Choosing moments to bound the energy of a 12-site piece of the triangular lattice in the attractive Hubbard model

The sites, with one orbital each, lie on a triangular grid:

   1   2   3   4
 5       6       7
   8   9      10  11
                12

The 15 nearest-neighbour bonds are 1–2–3–4, 8–9, 10–11–12, 1–5, 2–6, 3–6, 4–7, 5–8, 6–9, 7–10, 7–11 and 10–12. The Hamiltonian is H = −t Σ hᵢⱼ + U Σ nᵢ↑nᵢ↓, where hᵢⱼ = Σσ (c†ᵢσ cⱼσ + h.c.) hops along a bond. Here t = 1 and U = −4, so energies are in units of t.

E₀ is the lowest energy of this finite lattice model with 12 electrons. Which of nine families of constraints raise a lower bound on it most cheaply?

Bounds are rounded outwards (lower ones down, upper ones up), and in the table of candidates, shares between 1.5% and 2% are rounded down. Unless stated otherwise, gaps and percentages come from the printed numbers.

The one-electron levels are −2.690, −2.463, −1.512, −1, −0.804, 0.210, 0.812, 1 (twice), 1.483, 1.965 and 2, so 12 free electrons close a shell below a gap of 0.602, at a total of −16.52. With the interaction, the best determinant found gives E₀ ≤ −30.389, and a Lanczos vector of spin 0 over 853,776 determinants gives E₀ ≤ −32.090. Their difference, 1.701, serves as the correlation energy.

A ground state makes the matrix ⟨A†B⟩ positive semidefinite for A, B in any list of operators, and has ⟨A†(Σnᵢ − 12)⟩ = 0, so the least ⟨H⟩ under these conditions is a lower bound. The first list has 1, cᵢσ, nᵢ, nᵢ↑nᵢ↓, cᵢ↑cᵢ↓, the spins Sᵢ and their adjoints. Averaging over spin rotations and the four permutations of the sites that preserve H leaves 257 unknown moments, and the bound is −40.520, which up to rounding is the free value plus U for six pairs. No state has the optimal moments found. They make site 2 empty, single and double with probabilities p₀ = 0.553, p₁ = 0.000 and p₂ = 0.447, for which Cauchy–Schwarz limits √(⟨h₁₂⟩² + ⟨h₂₃⟩² + ⟨h₂₆⟩²) to √(8p₁)(√p₀ + √p₂) = 0.00, yet they have √(1.282² + 0.765² + 1.123²) = 1.87.

At site 2 the equations of motion are
  [c₂↑, H] = −c₁↑ − c₃↑ − c₆↑ − 4n₂↓c₂↑,
  [n₂↓c₂↑, H] = −4n₂↓c₂↑ − (n₂↓c₁↑ − S⁻₂c₁↓ + c†₁↓c₂↑c₂↓) − (n₂↓c₃↑ − S⁻₂c₃↓ + c†₃↓c₂↑c₂↓) − (n₂↓c₆↑ − S⁻₂c₆↓ + c†₆↓c₂↑c₂↓).
They suggest some of these nine candidates, each taken together with adjoints, spin-rotated images and i ↔ j:
- Hubbard operators: nᵢ↓cᵢ↑ on the 12 sites
- bond hops: c†ᵢσ cⱼσ′ on the 15 bonds
- spin-dressed electrons: Sᶻᵢcⱼ↑ + S⁻ᵢcⱼ↓ on the 15 bonds
- pair-dressed holes: c†ⱼ↓cᵢ↑cᵢ↓ on the 15 bonds
- spin-dressed Hubbard operators: Sᶻᵢ(nⱼ↓ − ½)cⱼ↑ + S⁻ᵢ(nⱼ↑ − ½)cⱼ↓ on the 15 bonds
- distant charge dressings: nᵢcₖ↑ on the 14 pairs i, k two bonds apart
- distant pair dressings: c†ₖ↓cᵢ↑cᵢ↓ on the 14 pairs i, k two bonds apart
- three-site density matrices: ρ ⪰ 0 on the 18 connected triples
- stationarity conditions: ⟨[H, A†B]⟩ = 0, true of any eigenstate, for A and B of the form cᵢ↑ or nᵢ↓cᵢ↑

Each round tries every candidate left. The table gives the share of the remaining gap that it closes, and in brackets the moments that it adds. Of those that close at least 2% and a third of the round's largest share, the best per added moment is kept. A row ends when its family is kept, and too large means over 3500 moments. We stop after six rounds. Figures for sets whose bounds aren't printed use unrounded values.

candidate | round 1 | round 2 | round 3 | round 4 | round 5 | round 6
Hubbard operators | 85% (101)
bond hops | 82% (398) | 9% (381) | 7% (345) | 3% (285) | 1% (285) | 1.5% (279)
spin-dressed electrons | 54% (324) | 23% (419)
pair-dressed holes | 0% (303) | 17% (417) | 26% (660) | 27% (545)
spin-dressed Hubbard operators | 16% (356) | 17% (419) | 18% (631) | 11% (548) | 5% (792) | too large
distant charge dressings | 0% (310) | 8% (408) | 9% (709) | 6% (645) | 12% (898) | too large
distant pair dressings | 0% (294) | 7% (406) | 7% (669) | 11% (621) | 12% (869)
three-site density matrices | 75% (721) | 28% (670) | 41% (555)
stationarity conditions | 0% (128) | 1% (94) | 0.5% (94) | 4% (72) | 3% (72) | 3% (57)

round | added | moments | largest block | seconds for the kept set | E₀ ≥ | gap/correlation energy
1 | Hubbard operators | 358 | 16 | 0.1 | −33.347 | 74%
2 | spin-dressed electrons | 777 | 33 | 0.5 | −33.064 | 57%
3 | three-site density matrices | 1332 | 33 | 2.0 | −32.666 | 34%
4 | pair-dressed holes | 1877 | 50 | 3.9 | −32.512 | 25%
5 | distant pair dressings | 2746 | 66 | 8.4 | −32.462 | 22%
6 | stationarity conditions | 2803 | 66 | 8.5 | −32.452 | 21%

The pair-dressed holes work together with the Hubbard operators: they raise the bound by under 0.001 in round 1, but by 0.211 in round 2. Once the Hubbard operators are in, the gain from bond hops falls from 6.944 to 0.107. Leaving one family out of the final set multiplies its gap by 3.2 (Hubbard operators), 1.49 (spin-dressed electrons), 1.46 (three-site density matrices), 1.35 (pair-dressed holes), 1.13 (distant pair dressings) and 1.03 (stationarity conditions).

Here are some uncertified moments of the optima found, beside the symmetry-averaged trial state's. Spin correlations are left out where the energy needn't fix them yet.

moment | round 1 | round 2 | round 6 | trial state
⟨n₁⟩ | 1.122 | 1.147 | 1.190 | 1.141
⟨n₂⟩ | 0.906 | 0.928 | 0.876 | 0.856
⟨n₃⟩ | 0.913 | 0.944 | 0.956 | 0.962
⟨n₄⟩ | 1.214 | 1.209 | 1.215 | 1.237
⟨n₅⟩ | 1.011 | 1.037 | 1.054 | 1.012
⟨n₁↑n₁↓⟩ | 0.473 | 0.485 | 0.498 | 0.464
⟨n₂↑n₂↓⟩ | 0.345 | 0.357 | 0.316 | 0.299
⟨n₃↑n₃↓⟩ | 0.353 | 0.369 | 0.360 | 0.358
⟨n₄↑n₄↓⟩ | 0.525 | 0.519 | 0.513 | 0.522
⟨n₅↑n₅↓⟩ | 0.414 | 0.426 | 0.426 | 0.398
⟨h₁₂⟩ | 0.973 | 0.984 | 0.992 | 0.982
⟨h₁₅⟩ | 1.056 | 1.015 | 0.962 | 1.000
⟨h₂₃⟩ | 0.849 | 0.806 | 0.795 | 0.737
⟨h₂₆⟩ | 0.894 | 0.847 | 0.885 | 0.938
⟨h₃₄⟩ | 0.962 | 0.979 | 1.009 | 1.069
⟨S₁·S₂⟩ | – | −0.052 | −0.064 | −0.063
⟨S₁·S₅⟩ | – | −0.057 | −0.065 | −0.067
⟨S₂·S₃⟩ | – | −0.039 | −0.046 | −0.044
⟨S₂·S₆⟩ | – | −0.045 | −0.054 | −0.060

The mean occupations per one-electron orbital, each rounded on its own, are:

level | round 1 | round 2 | round 6 | trial state
−2.690 | 1.940 | 1.904 | 1.880 | 1.873
−2.463 | 1.931 | 1.907 | 1.879 | 1.868
−1.512 | 1.857 | 1.843 | 1.837 | 1.817
−1.000 | 1.770 | 1.774 | 1.804 | 1.765
−0.804 | 1.751 | 1.724 | 1.772 | 1.762
0.210 | 1.097 | 1.139 | 1.319 | 1.479
0.812 | 0.538 | 0.602 | 0.555 | 0.501
1.000 | 0.324 | 0.333 | 0.227 | 0.179
1.483 | 0.209 | 0.211 | 0.197 | 0.220
1.965 | 0.138 | 0.117 | 0.157 | 0.197
2.000 | 0.121 | 0.113 | 0.148 | 0.160

With the multipliers checked in interval arithmetic, the families kept give −32.452 ≤ E₀ ≤ −32.090. For other values of U, here is the bracket with the first list and Hubbard operators, and the share of it that one more family closes.

U | −8 | −2 | 1 | 2 | 4 | 8 | 16
E₀ ≤ | −52.665 | −23.515 | −13.601 | −11.075 | −7.503 | −4.313 | −2.263
E₀ ≥ | −54.178 | −24.117 | −13.849 | −11.919 | −9.222 | −6.145 | −3.522
bond hops | 7% | 8% | 15% | 21% | 18% | 17% | 14%
spin-dressed electrons | 15% | 32% | 63% | 65% | 64% | 70% | 74%
pair-dressed holes | 22% | 15% | 8% | 12% | 10% | 9% | 6%
spin-dressed Hubbard operators | 16% | 15% | 14% | 19% | 25% | 44% | 70%
distant charge dressings | 5% | 13% | 11% | 4% | 2% | 1% | 0.1%
distant pair dressings | 4% | 9% | 10% | 4% | 2% | 1% | 0.1%
three-site density matrices | 41% | 21% | 23% | 35% | 37% | 47% | 56%
stationarity conditions | 1% | 0.4% | 0.1% | 0.1% | 0% | 0% | 0%